Density-matrix bounds for CO⁻ as its bond stretches, (11e, 8o)

The bond length is set to r = 1, 1.22, 1.5, 1.8, 2.1, 2.4 and 3 Å. At each point H is the Coulomb Hamiltonian of 11 electrons in the 8 natural orbitals of a ²B₁ CASSCF/def2-SVP solution, with 2 inner orbitals (2 a₁) kept full. This finite model is defined by its integrals in double precision, and its lower bounds say nothing about the continuum.

Orbitals at 1.22 Å (C2v labels; main atomic weights):
1 (a₁): mainly s (σ); O 2s 78%, C 2s 11%
2 (a₁): σ on C; C 2s 69%, C 2p 19%
3 (b₁): π; O 2p 77%, C 2p 23%
4 (a₁): σ; O 2p 62%, C 2p 32%
5 (b₂): π; O 2p 73%, C 2p 27%
6 (b₁): π*; C 2p 74%, O 2p 22%
7 (b₂): π*; C 2p 68%, O 2p 26%
8 (a₁): σ*; C 2p 40%, O 2p 20%, C 2s 17%

E(r) is H's lowest doublet eigenvalue, in millihartree (mEh) from −112.533 hartree. The correlation energy will mean its depth below Φ, the high-spin determinant of these orbitals with most weight in that state. How do the lower bounds hold up along this path, and what do they prove about its shape?

Energy bounds are rounded outwards (lower ones down, upper ones up). The gaps and percentages that follow come from the printed numbers.

⟨H⟩ is linear in the one- and two-electron density matrices (the moments), so its minimum under conditions that every state obeys is a lower bound, here certified in interval arithmetic. The minimizing moments are called the optimum. With annihilators a, occupations n = a†a and their total N, ⟨B†B⟩ ≥ 0 for any linear combination B of monomials aa (D), a†a† (Q) or a†a (G). For aaa (T1) or a†aa (T2), the three-electron terms cancel in ⟨B†B + BB†⟩ ≥ 0. With S_z = S = 1/2, the sum rules are ⟨X(N↑ − 6)⟩ = ⟨X(N↓ − 5)⟩ = ⟨XS₊⟩ = 0 for X = 1 or a†a.

Full CI gives the trial state Ψ (²B₁), which is numerically exact, so the gaps below are the lower bounds' own slack.
r | natural occupations | weight of Φ | correlation energy | E ≤
1 Å | 2.00 2.00 1.99 1.99 1.97 1.01 0.03 0.01 | 0.97 | 64.7 | 43.590
1.22 Å | 2.00 1.99 1.98 1.98 1.95 1.02 0.06 0.02 | 0.95 | 89.8 | −90.200
1.5 Å | 2.00 1.99 1.97 1.95 1.91 1.03 0.10 0.05 | 0.91 | 125 | −38.798
1.8 Å | 2.00 1.98 1.96 1.90 1.80 1.03 0.21 0.10 | 0.83 | 169 | 45.39
2.1 Å | 2.00 1.99 1.98 1.85 1.56 1.02 0.45 0.16 | 0.66 | 219 | 103.57
2.4 Å | 2.00 2.00 1.99 1.77 1.28 1.00 0.72 0.24 | 0.47 | 274 | 135.32
3 Å | 2.00 2.00 2.00 1.41 1.08 1.00 0.92 0.59 | 0.25 | 401 | 163.20
At 2.4 Å and 3 Å, Φ is a poor reference. It may lie well above the Hartree–Fock determinant, which would make the relative gaps there look smaller.

Lower bounds, with each gap as a share of the correlation energy:
r | DQ | DQG | DQG+T1 | DQG+T1+T2
1 Å | −150.3 (300%) | 40.36 (5.0%) | 41.40 (3.4%) | 43.509 (0.13%)
1.22 Å | −405 (351%) | −95.36 (5.7%) | −93.92 (4.1%) | −90.469 (0.30%)
1.5 Å | −546 (406%) | −47.89 (7.3%) | −45.76 (5.6%) | −39.720 (0.74%)
1.8 Å | −674 (426%) | 29.82 (9.2%) | 32.37 (7.7%) | 42.38 (1.8%)
2.1 Å | −790 (408%) | 81.4 (10%) | 84.05 (8.9%) | 97.49 (2.8%)
2.4 Å | −900 (378%) | 110.7 (9.0%) | 114.2 (7.7%) | 126.86 (3.1%)
3 Å | −1059 (305%) | 135.1 (7.0%) | 138.6 (6.1%) | 144.08 (4.8%)
mean seconds | 0.5 | 0.8 | 1.4 | 8.8

Next is the DQG optimum, uncertified. An eigenvalue is the least value of a condition's mean square over B with coefficients of norm 1 (– if above −10⁻⁵). At 1.8 Å, 2.1 Å, 2.4 Å and 3 Å another doublet is so close that the optimum may resemble a mixture of states.
r | DQG gap | largest difference from Ψ's occupations | T1 eigenvalue | T2 eigenvalue | gap closed by T1
1 Å | 3.23 | 0.0035 | −0.0011 | −0.0027 | 32%
1.22 Å | 5.16 | 0.0078 | −0.0024 | −0.0049 | 28%
1.5 Å | 9.092 | 0.019 | −0.0059 | −0.0099 | 23%
1.8 Å | 15.57 | 0.041 | −0.012 | −0.018 | 16%
2.1 Å | 22.17 | 0.050 | −0.017 | −0.031 | 12%
2.4 Å | 24.62 | 0.12 | −0.023 | −0.046 | 14%
3 Å | 28.1 | 0.13 | −0.063 | −0.10 | 12%

At 1.22 Å, Ψ has the leading weights |22222100⟩ 0.953, |22220120⟩ 0.014, |22121210⟩ 0.010 (digits are occupations of that point's natural orbitals, in order). The DQG optimum violates T1, for example on orbitals 2 [σ on C], 5 [π] and 7 [π*]. Take B₁ = a₅↓a₂↓a₂↑ and B₂ = a₇↓a₇↑a₅↓ (braces are anticommutators).
rounded mean of | Ψ | DQG
{B₁†, B₁} = n₂↑n₂↓n₅↓ + (1−n₂↑)(1−n₂↓)(1−n₅↓) = 1 − n₂↑ − n₂↓ − n₅↓ + n₂↑n₂↓ + n₂↑n₅↓ + n₂↓n₅↓ | 0.9721 | 0.9714
{B₂†, B₂} = n₅↓n₇↑n₇↓ + (1−n₅↓)(1−n₇↑)(1−n₇↓) | 0.0031 | 0.0021
{B₁†, B₂} = [n₅↓ + (1−n₅↓)]a†₂↑a†₂↓a₇↓a₇↑ = a†₂↑a†₂↓a₇↓a₇↑ | −0.0479 | −0.0562
In the last column the cross term's size exceeds the Cauchy–Schwarz limit √(0.9714×0.0021) = 0.0452. For B = B₁ + 13B₂, ⟨B†B + BB†⟩ = 0.9714 + 169×0.0021 − 26×0.0562 = −0.1349, against 0.2506 in Ψ. Alone, this 2×2 block gives E ≥ −95.33, closing 0.6% of the gap.

That optimum also violates T2, for example on orbitals 3 [π], 4 [σ], 6 [π*] and 8 [σ*]. Take B₁ = a†₄↑a₈↓a₃↓ and B₂ = a†₈↑a₈↓a₆↓.
rounded mean of | Ψ | DQG
{B₁†, B₁} = n₃↓(1−n₄↑)n₈↓ + (1−n₃↓)n₄↑(1−n₈↓) = n₄↑ − n₃↓n₄↑ + n₃↓n₈↓ − n₄↑n₈↓ | 0.0146 | 0.0166
{B₂†, B₂} = n₆↓(1−n₈↑)n₈↓ + (1−n₆↓)n₈↑(1−n₈↓) | 0.0064 | 0.0037
{B₁†, B₂} = [n₈↓ + (1−n₈↓)]a†₃↓a†₈↑a₆↓a₄↑ = a†₃↓a†₈↑a₆↓a₄↑ | 0.0087 | 0.0091
In the last column the cross term's size exceeds the Cauchy–Schwarz limit √(0.0166×0.0037) = 0.0078. For B = B₁ − 2B₂, ⟨B†B + BB†⟩ = 0.0166 + 4×0.0037 − 4×0.0091 = −0.0050, against 0.0054 in Ψ. Alone, this 2×2 block gives E ≥ −95.34, closing 0.4% of the gap.

At 3 Å, where the DQG gap is largest in mEh, Ψ has the leading weights |22222100⟩ 0.250, |22220120⟩ 0.193, |22221110⟩ 0.143. The DQG optimum violates T1, for example on orbitals 5 [π] and 7 [π*]. Take B₁ = a₇↑a₅↓a₅↑ and B₂ = a₇↓a₇↑a₅↑.
rounded mean of | Ψ | DQG
{B₁†, B₁} = n₅↑n₅↓n₇↑ + (1−n₅↑)(1−n₅↓)(1−n₇↑) = 1 − n₅↑ − n₅↓ − n₇↑ + n₅↑n₅↓ + n₅↑n₇↑ + n₅↓n₇↑ | 0.000 | 0.030
{B₂†, B₂} = n₅↑n₇↑n₇↓ + (1−n₅↑)(1−n₇↑)(1−n₇↓) | 0.000 | 0.005
{B₁†, B₂} = −[n₅↑n₇↑ − (1−n₅↑)(1−n₇↑)]a†₅↓a₇↓ = (1 − n₅↑ − n₇↑)a†₅↓a₇↓ | 0.000 | −0.035
In the last column the cross term's size exceeds the Cauchy–Schwarz limit √(0.030×0.005) = 0.012. For B = B₁ + B₂, ⟨B†B + BB†⟩ = 0.030 + 0.005 − 2×0.035 = −0.035, against 0.000 in Ψ. Alone, this 2×2 block gains next to nothing.

That optimum also violates T2, for example on orbitals 4 [σ], 5 [π], 7 [π*] and 8 [σ*]. Take B₁ = a†₅↑a₈↓a₈↑, B₂ = a†₅↑a₄↓a₄↑ and B₃ = a†₇↑a₈↓a₄↑.
rounded mean of | Ψ | DQG
{B₁†, B₁} = (1−n₅↑)n₈↑n₈↓ + n₅↑(1−n₈↑)(1−n₈↓) = n₅↑ − n₅↑n₈↑ − n₅↑n₈↓ + n₈↑n₈↓ | 0.439 | 0.483
{B₂†, B₂} = n₄↑n₄↓(1−n₅↑) + (1−n₄↑)(1−n₄↓)n₅↑ | 0.328 | 0.338
{B₃†, B₃} = n₄↑(1−n₇↑)n₈↓ + (1−n₄↑)n₇↑(1−n₈↓) | 0.035 | 0.030
{B₁†, B₂} = [(1−n₅↑) + n₅↑]a†₈↑a†₈↓a₄↓a₄↑ = a†₈↑a†₈↓a₄↓a₄↑ | −0.324 | −0.325
{B₁†, B₃} = [n₈↓ + (1−n₈↓)]a†₇↑a†₈↑a₅↑a₄↑ = a†₇↑a†₈↑a₅↑a₄↑ | −0.090 | 0.076
{B₂†, B₃} = [n₄↑ + (1−n₄↑)]a†₄↓a†₇↑a₈↓a₅↑ = a†₄↓a†₇↑a₈↓a₅↑ | 0.088 | 0.050
For B = B₁ + B₂ − 2B₃, the last column gives ⟨B†B + BB†⟩ = 0.483 + 0.338 + 4×0.030 − 2×0.325 − 4×0.076 − 4×0.050 = −0.213, against 0.267 in Ψ. Alone, this 3×3 block gains next to nothing.

One point's lower bound and another's upper bound enclose E(3 Å) − E(1.22 Å), which the trial energies put at 253.4.
conditions | at least | at most | width over that
DQG | 135.1 − (−90.200) = 225.3 | 163.20 − (−95.36) = 258.56 | 13%
DQG+T1 | 138.6 − (−90.200) = 228.8 | 163.20 − (−93.92) = 257.12 | 11%
DQG+T1+T2 | 144.08 − (−90.200) = 234.28 | 163.20 − (−90.469) = 253.669 | 7.7%
DQG proves that 1.22 Å is the lowest of these points in this orbital space, whereas DQ cannot rule out 1 Å, 1.5 Å, 1.8 Å, 2.1 Å, 2.4 Å or 3 Å.